One electron on the bare nuclei of ClFO₂S (SMILES O=S(=O)(F)Cl)

The 5 nuclei of ClFO₂S are fixed by this idealized Z-matrix, in bohr and degrees:
O1
S2 O1 2.75
O3 S2 2.75 O1 123.5
F4 S2 3 O1 106.5 O3 −124
Cl5 S2 3.85 O1 106.5 O3 123
One nonrelativistic electron in ℝ³ has H = −½Δ − Σ Zᵢ/rᵢ in atomic units. We enclose the deepest levels of this ion, ClFO₂S⁵⁷⁺.

Bounds are rounded outwards (lower ones down, upper ones up). Percentages come from the printed numbers.

Near a nucleus Z, the other 4 attract by Φ + U₁ + U₂ + …, where the multipole Uₗ has the angular mean square (Mₗrˡ)²/(2l+1), so M₁ is the field. Its 1s level should be near e = −Z²/2 − Φ. Distances are shown rounded, but all sums use them unrounded.
S2: Φ = 2×8/2.75 + 9/3 + 17/3.85 ≈ 13.234, so e ≈ −141.234. The fields, 1.1 from Cl5, 1.1 from O1, 1.1 from O3 and 1.0 from F4, combine to M₁ = 0.314; M₂ = 0.198 and M₃ = 0.344.
F4: Φ = 8/4.61 + 16/3 + 8/4.62 + 17/5.50 ≈ 11.891, so e ≈ −52.391. The fields, 1.8 from S2, 0.56 from Cl5, 0.38 from O1 and 0.37 from O3, combine to M₁ = 2.82; M₂ = 0.710 and M₃ = 0.201.
Cl5: Φ = 8/5.33 + 16/3.85 + 8/5.32 + 9/5.50 ≈ 8.797, so e ≈ −153.297. The fields, 1.1 from S2, 0.30 from F4, 0.28 from O3 and 0.28 from O1, combine to M₁ = 1.82; M₂ = 0.379 and M₃ = 0.082.

Cutting space into disjoint balls and their exterior, with Neumann conditions, lowers every level. For a nucleus alone in a ball of radius d, the slopes of hydrogen's regular s and p solutions at Zd give floors, in units of Z²: Cl (d = 0.9) has its first two levels above −0.501×289 and −0.126×289; S (d = 0.8) has its first two levels above −0.501×256 and −0.129×256; F (d = 1) has its first two levels above −0.501×81 and −0.149×81; O (d = 0.6) has no level under −0.509×64. In S2's ball the others attract by at most Σ Z/(distance − 0.8) ≈ 2×8/1.95 + 9/2.2 + 17/3.05, which rounds up to 17.9. The exterior's potential is harmonic, so it is lowest on some ball's surface. For each ball, here are that attraction, the floors under its first two levels, and the floor under the potential on its surface.
ball | others | first | second | surface
O1, O3 | 15.2 | −47.8 | – | −28.6
S2 | 17.9 | −146.2 | −51.0 | −37.9
F4 | 16.3 | −56.9 | −28.4 | −25.3
Cl5 | 11.0 | −155.8 | −47.5 | −29.9
So at most 3 levels lie under ρ = −51, set by S2's second level, and the ground energy is at least −155.8, against −1682 for the united atom. The balls tried give no ρ a full hartree above the 1s levels of O, so those aren't enclosed.

With that count, Temple's lower bound lies about σ²/(−51 − e) under the energy of a trial function with variance σ². A plain 1s has σ² ≈ M₁²/Z² + 9M₂²/2Z⁴ + 45M₃²/Z⁶. The factor 1 + Σ Uₗ(1/(lZ²) + r/((l+1)Z)), over l ≤ L, cancels those multipoles and gains about 9M₁²/4Z⁴ + 15M₂²/2Z⁶ + 525M₃²/8Z⁸.
S2: σ² ≈ 0.314²/256 + 0.198²/14564 + 0.344²/372827 ≈ 0.00039, and with every remainder bounded it is at most 0.00039, costing 0.00039/90.2 = 4.3×10⁻⁶. Polarizing gains 3.4×10⁻⁶ + 1.8×10⁻⁸ + 1.8×10⁻⁹, and leaves σ² ≤ 3.0×10⁻⁶, 3.2×10⁻⁷, 1.4×10⁻⁹ for L = 1, 2, 3.
F4: σ² ≈ 2.82²/81 + 0.710²/1458 + 0.201²/11810 ≈ 0.099, and with every remainder bounded it is at most 0.099, costing 0.099/1.39 = 0.071. Polarizing gains 0.0027 + 7.1×10⁻⁶ + 6.2×10⁻⁸, and leaves σ² ≤ 0.00059, 6.2×10⁻⁵, 5.6×10⁻⁵ for L = 1, 2, 3.
Cl5: σ² ≈ 1.82²/289 + 0.379²/18560 + 0.082²/536390 ≈ 0.011, and with every remainder bounded it is at most 0.012, costing 0.012/102 = 0.00012. Polarizing gains 8.9×10⁻⁵ + 4.5×10⁻⁸ + 6.3×10⁻¹¹, and leaves σ² ≤ 8.7×10⁻⁶, 7.3×10⁻⁸, 5.8×10⁻⁸ for L = 1, 2, 3.

Lehmann's method treats the 3 functions together: if (H−λ)(H−ρ) is negative on the span of m of them, m levels lie between λ and ρ. Terms between sites are bounded by Cauchy–Schwarz. This and Ritz's upper bounds take 0.2 s of interval arithmetic. The table has each level's enclosure without polarization, its widths before rounding as L grows, and the best enclosure.
level | near | L=0 | widths at L=1, 2, 3 | best | width/Φ
1 | Cl5 | [−153.29752, −153.29739] | 9×10⁻⁸, 6×10⁻¹⁰, 5×10⁻¹⁰ | [−153.297487770, −153.297487769] | 1×10⁻⁸%
2 | S2 | [−141.2337706, −141.2337662] | 3×10⁻⁸, 4×10⁻⁹, 3×10⁻¹¹ | [−141.233769640, −141.233769639] | 8×10⁻⁹%
3 | F4 | [−52.462, −52.390] | 0.0004, 4×10⁻⁵, 3×10⁻⁵ | [−52.39341, −52.39336] | 0.0004%

To more digits F4's e is in [−52.3906286, −52.3906285], so level 3 lies between 0.00273 and 0.00279 below it. The balls' −155.8 was 1.6% too low.